Choosing N-representability conditions beyond P, Q and G: one C–C σ bond and two C–O π bonds of oxamide with its O3–C2–C4–O6 dihedral at 30°

Oxamide (C₂H₄N₂O₂, SMILES NC(=O)C(N)=O, with its heavy atoms numbered from the left), turned about its C2–C4 bond so that the dihedral O3–C2–C4–O6 is 30° (from 180°). Bond lengths in Å: C2–O3, C4–O6 1.21; C2–C4 1.54. We keep 6 electrons in 6 atom-centred combinations of RHF/6-31G orbitals, and freeze the other 40. They are 1 = sp(C2→C4), 2 = sp(C4→C2), 3 = p(C2), 4 = p(O3), 5 = p(C4), 6 = p(O6).

H = Σ h_pq E_pq + ½ Σ (pq|rs)(E_pq E_rs − δ_qr E_ps), where E_pq = a_p†a_q + b_p†b_q, and a and b annihilate up and down electrons. Our bounds are for this finite model, defined by these rounded integrals, with h_pq = h_qp, (pq|rs) = (qp|rs) = (rs|pq) and all others zero. Repulsion integrals under 2 were replaced by their mean field. All energies are in millihartree.
h11 = −2439, h22 = −2439, h33 = −2085, h44 = −2017, h55 = −2085, h66 = −2017, h12 = −483, h13 = −5, h14 = −1, h15 = 6, h16 = −2, h23 = −6, h24 = 2, h25 = 5, h26 = 1, h34 = −179, h35 = −66, h46 = −3, h56 = −179
(11|11) = 805, (11|22) = 497, (11|33) = 610, (11|44) = 347, (11|55) = 367, (11|66) = 249, (22|22) = 805, (22|33) = 367, (22|44) = 249, (22|55) = 610, (22|66) = 347, (33|33) = 620, (33|44) = 361, (33|55) = 293, (33|66) = 206, (44|44) = 791, (44|55) = 206, (44|66) = 178, (55|55) = 620, (55|66) = 361, (66|66) = 791
(12|12) = 14, (13|13) = 68, (15|15) = 2, (23|23) = 2, (25|25) = 68, (34|34) = 6, (35|35) = 2, (56|56) = 6
(11|12) = 22, (11|13) = 2, (11|34) = −7, (11|35) = −2, (11|36) = 3, (11|56) = −3, (22|12) = 22, (22|25) = −2, (22|34) = −3, (22|35) = −2, (22|45) = 3, (22|56) = −7, (33|12) = 3, (33|13) = 2, (33|34) = −4, (33|35) = −7, (33|36) = 3, (44|12) = −9, (44|15) = −3, (44|25) = −4, (44|34) = −2, (44|35) = −3, (44|45) = 4, (44|46) = −2, (55|12) = 3, (55|25) = −2, (55|35) = −7, (55|45) = 3, (55|56) = −4, (66|12) = −9, (66|13) = 4, (66|23) = 3, (66|35) = −3, (66|36) = 4, (66|46) = −2, (66|56) = −2
(12|35) = 3, (13|14) = −4, (13|15) = 5, (13|23) = 4, (13|25) = 15, (15|23) = 2, (15|25) = 4, (23|25) = 5, (25|26) = −4

How cheaply can we bound the energy E of the lowest singlet to within 0.2? The variational 2-RDM (two-electron reduced density matrix) lower bound, or bootstrap, is a semidefinite program. Its unknowns are the one- and two-body moments (expectation values), and it minimizes ⟨H⟩ under conditions that the true state meets. The moments that it finds, the minimizer, need not be those of any state. They can be taken real, and averaged over spin rotations. We start with the sum rules ⟨N⟩ = 6, ⟨E_pq N⟩ = 6⟨E_pq⟩ and ⟨S²⟩ = 0, and with ⟨O†O⟩ ≥ 0 for every O that removes two electrons (the P condition), adds two (Q) or moves one (G). At each step we try further conditions, going on to larger ones, up to a limit, if none gains much. We shortlist them by their results, and from that list keep the cheapest that meets the target, or else the cheapest that gains at least nine tenths as much as the best.

For orbital 1, say, α1 = a1†a1, β1 = b1†b1, α1′ = 1 − α1, n1 = E11, q1 = n1 − 1, S1 is its spin, and s1 projects on single occupation. A configuration lists the number of electrons in each orbital. The upper bound comes from a trial state, here the lowest singlet eigenvector, at −9301.612. Its main configurations, with their weights rounded down, are 111111 18.6%, 110211 12.6%, 111102 12.6%, 110202 7.3%, 201111 6.7%, 021111 6.7%. Numbers are computed in floating point unless they are called proved. Proved bounds are rounded outwards. Unproved energies and gains can be off by 1 in their last digit, as we round them so that they add up. Working uses the printed numbers, an expectation value given without working uses the unrounded moments, and a 0 may be a small number rounded.

Step 1. P, Q and G give −9306.592, which leaves a gap of 4.980. We show a few of the moments, rounded, in units of 10⁻⁴. We mostly pick ones that differ a lot from the trial state's, or that a test below depends on.
moment | meaning | trial state | minimizer
S1·S2 | spin correlation of sp(C2→C4) and sp(C4→C2) | −4311 | −4380
S1·S3 | spin correlation of sp(C2→C4) and p(C2) | 129 | 239
S1·S6 | spin correlation of sp(C2→C4) and p(O6) | 133 | 241
S2·S4 | spin correlation of sp(C4→C2) and p(O3) | 133 | 241
S2·S5 | spin correlation of sp(C4→C2) and p(C4) | 129 | 239
E53 | an electron from p(C2) to p(C4) | 1332 | 1402
E31² | a pair from sp(C2→C4) to p(C2) | −85 | −130
Against the trial state, the minimizer changes the terms of H that move no electrons by −8.48. Among the others, it saves most on moving an electron from p(C2) to p(C4) (−1.22).

Erdahl's T1 condition is ⟨O†O + OO†⟩ ≥ 0 for any sum O of products of three annihilators. The three-body terms cancel. T2 is like T1, but for products of a creator followed by two annihilators. The negative eigenvalues of the whole T1 matrix, over spin orbitals, add up to −1115 in those units, with most weight on products of the orbitals 156 (7%), 234 (7%), 123 (6%) and 125 (6%). Those of T2 add up to −5599, led by 4†12 (3%), 6†12 (3%), 1†34 (3%) and 2†56 (3%).

To find the numbered tests, we scan thousands of simple inequalities at the minimizer, and pick a few that it breaks, favouring short ones with a large estimated gain. For contrast, we sometimes add one that it meets.

(1) This tests the spins and occupations of sp(C2→C4), sp(C4→C2) and p(C4) with the T1 operators u = a1a2b5 and v = a1b2a5, writing (u,v) for ⟨u†v + vu†⟩.
(u,u) = ⟨α1α2β5 + α1′α2′β5′⟩ = ⟨¼ + ¼ q1q2 + ¼ q1q5 + ¼ q2q5 + ⅓ S1·S2 − ⅓ S1·S5 − ⅓ S2·S5⟩ = 2500 + ¼(−4157) + ¼(258) + ¼(−267) + ⅓(−4380) − ⅓(−240) − ⅓(239) ≈ −1.2, which is already impossible
(v,v) = ⟨α1β2α5 + α1′β2′α5′⟩ = ⟨¼ + ¼ q1q2 + ¼ q1q5 + ¼ q2q5 − ⅓ S1·S2 + ⅓ S1·S5 − ⅓ S2·S5⟩ = 2500 + ¼(−4157) + ¼(258) + ¼(−267) − ⅓(−4380) + ⅓(−240) − ⅓(239) ≈ 2759
(u,v) = ⟨−a2†b5†b2a5⟩ = ⟨⅔ S2·S5⟩ = ⅔(239) ≈ 159
For O = 17u − v, (O,O) = 289(−1.2) + 2759 − 34(159) ≈ −2994, which is impossible. The trial state gives 2339. Mixing in 2994/5333 ≈ 56% of the trial state would repair it, so alone it can close at most that much of the gap.

Braces limit O to some orbitals. Three sets in braces give the orbitals for each of O's three factors. Doublet or quartet limits O to that spin. We can ask that a few orbitals have a positive reduced density matrix, with only the electron numbers and spins that the other orbitals can complete. Its higher moments are new unknowns, shared with any other condition on those orbitals.
A condition's cost is its number of Lagrange multipliers: one for an equation or inequality, and r(r + 1)/2 for each spin block with r rows, which makes 2034 for P, Q and G. Its least eigenvalue is that of its matrix at the current minimizer, in the moments' units, with a row for each distinct product of operators. Its gain is the rise in the bound when we add it and solve again. A density matrix has a row for each allowed state. Higher moments are chosen to make the least eigenvalue as large as possible, even where kept conditions share them.
To search for good orbitals for a type of condition, we estimate the gains of many choices, solve with up to three of the most promising, and list the best. Other candidates may just take the orbitals of a numbered test. In all we solve with 15 conditions, and list 7.
condition | cost | least eigenvalue | gain
(1) alone | 1 | – | 0.276
quartet T2 on {1,2,6} | 45 | −9.9 | 0.367
density matrix of {1,2,5} | 105 | −2.2 | 1.088
T1 on {1,4}{2,3}{1,2,3} | 115 | −28 | 1.048
(1) for every choice of orbitals | 120 | – | 0.571
quartet T1 | 210 | −11 | 0.373
T1 on {1,2,3,5} | 220 | −19 | 1.523
We keep T1 on {1,2,3,5}, and the gap falls to 3.457.

Step 2.
moment | meaning | trial state | minimizer
S1·S6 | spin correlation of sp(C2→C4) and p(O6) | 133 | 201
S2·S4 | spin correlation of sp(C4→C2) and p(O3) | 133 | 201
E53 | an electron from p(C2) to p(C4) | 1332 | 1402
E31² | a pair from sp(C2→C4) to p(C2) | −85 | −160
E12E53 | electrons from sp(C4→C2) to sp(C2→C4) and from p(C2) to p(C4) | 1508 | 1722

The negative eigenvalues of T1 add up to −700, led by 156 (9%), 234 (9%), 134 (6%) and 256 (6%). Those of T2 add up to −3260, led by 1†34 (2%), 2†56 (2%), 1†12 (2%) and 2†12 (2%).

(2) The spin of sp(C2→C4) can couple to sp(C4→C2) only while that holds one electron, and S1·S2 is −¾ in a singlet and ¼ in a triplet. So S1·S2 ≥ −¾ s2.
⟨¾ s2 + S1·S2⟩ = ¾(5791) + (−4336) = 7.25, so it holds. The trial state gives 14.6.

(3) This tests the amplitude for moving two electrons from sp(C4→C2) and p(C2) to sp(C2→C4) and p(C4) with the T1 operators u = b1a5a6, v = b2a3a6 and w = a1a5b6.
(u,u) = ⟨β1α5α6 + β1′α5′α6′⟩ = ⟨¼ + ¼ q1q5 + ¼ q1q6 + ¼ q5q6 − ⅓ S1·S5 − ⅓ S1·S6 + ⅓ S5·S6⟩ = 73
(v,v) = ⟨β2α3α6 + β2′α3′α6′⟩ = ⟨¼ + ¼ q2q3 + ¼ q2q6 + ¼ q3q6 − ⅓ S2·S3 − ⅓ S2·S6 + ⅓ S3·S6⟩ = 2550
(w,w) = ⟨α1α5β6 + α1′α5′β6′⟩ = ⟨¼ + ¼ q1q5 + ¼ q1q6 + ¼ q5q6 + ⅓ S1·S5 − ⅓ S1·S6 − ⅓ S5·S6⟩ = 2771
(u,v) = ⟨a5†b1†b2a3⟩ = ⟨⅓ E12E53 + ⅙ E52E13⟩ = 439
(u,w) = ⟨−a1†b6†b1a6⟩ = ⟨⅔ S1·S6⟩ = 134
(v,w) = 0
For O = 19u − 3v − w, (O,O) = 361(73) + 9(2550) + 2771 − 114(439) − 38(134) + 6(0) = −3064, which is impossible. The trial state gives 1324.

We solve with 12 conditions, and list 6.
condition | cost | least eigenvalue | gain
(3) with any coefficients | 6 | −8.6 | 0.130
T1 on {6}{1,2}{3,5,6} | 65 | −21 | 0.448
density matrix of {1,2,5} | 105 | −0.74 | 0.496
quartet T1 | 210 | −11 | 0.232
T1 on {1,2,3,4} | 220 | −16 | 0.551
quartet T2 on {1,2,3,4} | 300 | −16 | 0.621
We keep quartet T2 on {1,2,3,4}, and the gap falls to 2.836.

Step 3.
moment | meaning | trial state | minimizer
S1·S5 | spin correlation of sp(C2→C4) and p(C4) | −136 | −253
S2·S6 | spin correlation of sp(C4→C2) and p(O6) | −141 | −256
E53 | an electron from p(C2) to p(C4) | 1332 | 1398
E31² | a pair from sp(C2→C4) to p(C2) | −85 | −149
E12E53 | electrons from sp(C4→C2) to sp(C2→C4) and from p(C2) to p(C4) | 1508 | 1721

The negative eigenvalues of T1 add up to −695, led by 156 (10%), 234 (9%), 256 (8%) and 134 (7%). Those of T2 add up to −2919, led by 2†56 (3%), 1†34 (3%), 1†56 (3%) and 5†56 (3%).

(4) This tests the amplitude for moving two electrons from sp(C4→C2) and p(C2) to sp(C2→C4) and p(C4) with the T1 operators u = a1a5a6 and v = a2a3a6.
(u,u) = ⟨α1α5α6 + α1′α5′α6′⟩ = ⟨¼ + ¼ q1q5 + ¼ q1q6 + ¼ q5q6 + ⅓ S1·S5 + ⅓ S1·S6 + ⅓ S5·S6⟩ = 2500 + ¼(248) + ¼(−184) + ¼(−4103) + ⅓(−253) + ⅓(243) + ⅓(−4249) ≈ 71
(v,v) = ⟨α2α3α6 + α2′α3′α6′⟩ = ⟨¼ + ¼ q2q3 + ¼ q2q6 + ¼ q3q6 + ⅓ S2·S3 + ⅓ S2·S6 + ⅓ S3·S6⟩ = 2500 + ¼(258) + ¼(191) + ¼(−922) + ⅓(−178) + ⅓(−256) + ⅓(63) ≈ 2258
(u,v) = ⟨a1†a5†a3a2⟩ = ⟨⅙ E12E53 − ⅙ E52E13⟩ = ⅙(1721) − ⅙(−819) ≈ 423
For O = 6u − v, (O,O) = 36(71) + 2258 − 12(423) = −262, which is impossible. The trial state gives 13.6.

A triangle inequality says that the probabilities of an occupation pattern on three spin orbitals and of its opposite have a nonnegative sum.
We solve with 17 conditions, and list 8.
condition | cost | least eigenvalue | gain
(4) alone | 1 | – | 0.136
quartet T2 on {3,4,5} | 45 | −3.0 | 0.009
density matrix of {3,4,5} | 105 | −1.0 | 0.194
T2 on {1,2}†{3,6}{5,6} | 126 | −16 | 0.294
T1 on {1,2,3,4} | 220 | −5.5 | 0.078
T1 on {3,4,5,6} | 220 | −15 | 0.275
T1 on {2,5}{3,5,6}{1,2,5,6} | 423 | −17 | 0.733
all triangle inequalities | 440 | 0.51 | 0.000
The last addition has cut the gain of T1 on {1,2,3,4} from 0.551 to 0.078. We keep T1 on {2,5}{3,5,6}{1,2,5,6}, and the gap falls to 2.103.

Step 4.
moment | meaning | trial state | minimizer
S1·S5 | spin correlation of sp(C2→C4) and p(C4) | −136 | −207
S1·S6 | spin correlation of sp(C2→C4) and p(O6) | 133 | 197
S2·S6 | spin correlation of sp(C4→C2) and p(O6) | −141 | −213
E53 | an electron from p(C2) to p(C4) | 1332 | 1399
E31² | a pair from sp(C2→C4) to p(C2) | −85 | −151
Against the trial state, the minimizer changes the terms of H that move no electrons by −3.29. Among the others, it saves most on moving an electron from p(C2) to p(C4) (−1.14), then a pair from sp(C2→C4) to p(C2) (−0.45).

The negative eigenvalues of T1 add up to −429, led by 134 (12%), 256 (10%), 234 (6%) and 346 (6%). Those of T2 add up to −2009, led by 2†34 (4%), 3†34 (3%), 4†34 (3%) and 1†34 (3%).

(5) An odd number of electrons in sp(C2→C4), sp(C4→C2) and p(C4) leaves a net spin. With Y = q1 + q2 + q5 and T = S1 + S2 + S5, Y + 2Tz is odd, so its square is at least 1, and averaging over rotations gives 3Y² + 4T² ≥ 3.
⟨Y²⟩ = ⟨3 − s1 − s2 − s5 + 2 q1q2 + 2 q1q5 + 2 q2q5⟩ = 30000 − 5778 − 5776 − 5750 + 2(−4211) + 2(248) + 2(−259) = 4252
⟨T²⟩ = ⟨¾ s1 + ¾ s2 + ¾ s5 + 2 S1·S2 + 2 S1·S5 + 2 S2·S5⟩ = ¾(5778) + ¾(5776) + ¾(5750) + 2(−4314) + 2(−207) + 2(191) = 4318
⟨3Y² + 4T² − 3⟩ = 3(4252) + 4(4318) − 30000 = 28, so it holds. The trial state gives 98.

We solve with 23 conditions, and list 9.
condition | cost | least eigenvalue | gain
quartet T1 on {1,2,3,4,5} | 55 | −1.2 | 0.013
T2 on {3,4,5,6}†{1}{1,2} | 88 | −8.7 | 0.023
density matrix of {3,4,5} | 105 | −0.59 | 0.125
T2 on {1,2}†{3,6}{5,6} | 126 | 2.2 | 0.000
quartet T2 on {1,3,4,5} | 300 | −6.8 | 0.206
quartet T2 on {1,2,3,4}†{2,4,5,6}{3,4,5,6} | 820 | −9.7 | 0.344
density matrix of {1,3,4,5} | 860 | −0.34 | 0.916
T1 on {1,2,3,4,5} | 875 | −13 | 0.681
T1 on {1,2}{1,3,5,6}{1,3,4,5,6} | 1082 | −18 | 0.780
We keep the density matrix of {1,3,4,5}, and the gap falls to 1.187.

Step 5.
moment | meaning | trial state | minimizer
S1·S5 | spin correlation of sp(C2→C4) and p(C4) | −136 | −179
S1·S6 | spin correlation of sp(C2→C4) and p(O6) | 133 | 176
S2·S6 | spin correlation of sp(C4→C2) and p(O6) | −141 | −184
E53 | an electron from p(C2) to p(C4) | 1332 | 1353
E31² | a pair from sp(C2→C4) to p(C2) | −85 | −116

The negative eigenvalues of T1 add up to −253, led by 256 (7%), 124 (6%), 346 (6%) and 125 (6%). Those of T2 add up to −1123, led by 1†56 (3%), 6†12 (3%), 6†56 (3%) and 2†12 (3%).

We solve with 13 conditions, and list 6.
condition | cost | least eigenvalue | gain
T1 on {3,4,5,6} | 220 | −14 | 0.051
quartet T2 on {3,4,5,6} | 300 | −12 | 0.034
density matrices of {1,2,6}, {3,5,6} and {4,5,6} | 315 | −0.74 | 0.136
density matrix of {1,2,3,5} | 860 | −0.30 | 0.812
T1 on {1,2,3,4,5} | 875 | −6.1 | 0.138
T1 on {1,2}{1,3,5,6}{1,3,4,5,6} | 1082 | −11 | 0.270
We keep the density matrix of {1,2,3,5}, and the gap falls to 0.375.

Step 6.
moment | meaning | trial state | minimizer
S1·S3 | spin correlation of sp(C2→C4) and p(C2) | 129 | 135
S1·S4 | spin correlation of sp(C2→C4) and p(O3) | −141 | −146
S2·S5 | spin correlation of sp(C4→C2) and p(C4) | 129 | 135
E53 | an electron from p(C2) to p(C4) | 1332 | 1345
E31² | a pair from sp(C2→C4) to p(C2) | −85 | −89

The negative eigenvalues of T1 add up to −219, led by 256 (9%), 134 (8%), 234 (8%) and 124 (7%). Those of T2 add up to −842, led by 6†56 (3%), 5†56 (3%), 4†56 (3%) and 1†34 (3%).

We solve with 9 conditions, and list 6.
condition | cost | least eigenvalue | gain
quartet T1 | 210 | −5.9 | 0.010
T2 on {4,5,6}†{3,5}{5,6} | 276 | −0.97 | 0.001
density matrices of {1,2,4}, {1,2,6}, {1,3,6} and {3,5,6} | 420 | −0.44 | 0.056
density matrix of {2,3,5,6} | 860 | −0.20 | 0.261
T1 on {2,3,4,5,6} | 875 | −8.1 | 0.040
T1 on {1,2}{1,3,5,6}{1,3,4,5,6} | 1082 | −7.0 | 0.033
We keep the density matrix of {2,3,5,6}, and the gap falls to 0.114.

T2′ extends T2 by letting each of its two squares add its own single annihilators, on any of the same orbitals, to O.
These six additions cost 3523, and meet the target. Leaving out each addition in turn would lose 0.000, 0.000, 0.023, 0.331, 0.810 and 0.261. So T1 on {2,5}{3,5,6}{1,2,5,6}, the costliest that the target can spare, could now be dropped, which would save 423 and leave a gap of 0.137. For comparison, P, Q and G would leave 0.671 with all of T1 at a cost of 2695, or 0.064 with all of T2′ at a cost of 30201.

For the conditions that we kept, the Lagrange multipliers write H as a constant plus terms with nonnegative expectation values (a sum-of-squares certificate, too long to print). Rounding them and the trial state, checking in exact arithmetic and rounding the result outwards proves −9301.727 ≤ E ≤ −9301.611.
Evaluating the certificate in the trial state shows where the remaining gap is, rounded so as to add up: 0.005 in P, 0.006 in Q, 0.081 in G, 0.010 in T1 on {2,5}{3,5,6}{1,2,5,6}, 0.004 in the density matrix of {1,3,4,5}, 0.004 in the density matrix of {1,2,3,5} and 0.004 in the density matrix of {2,3,5,6}. The other conditions have under 0.001 each.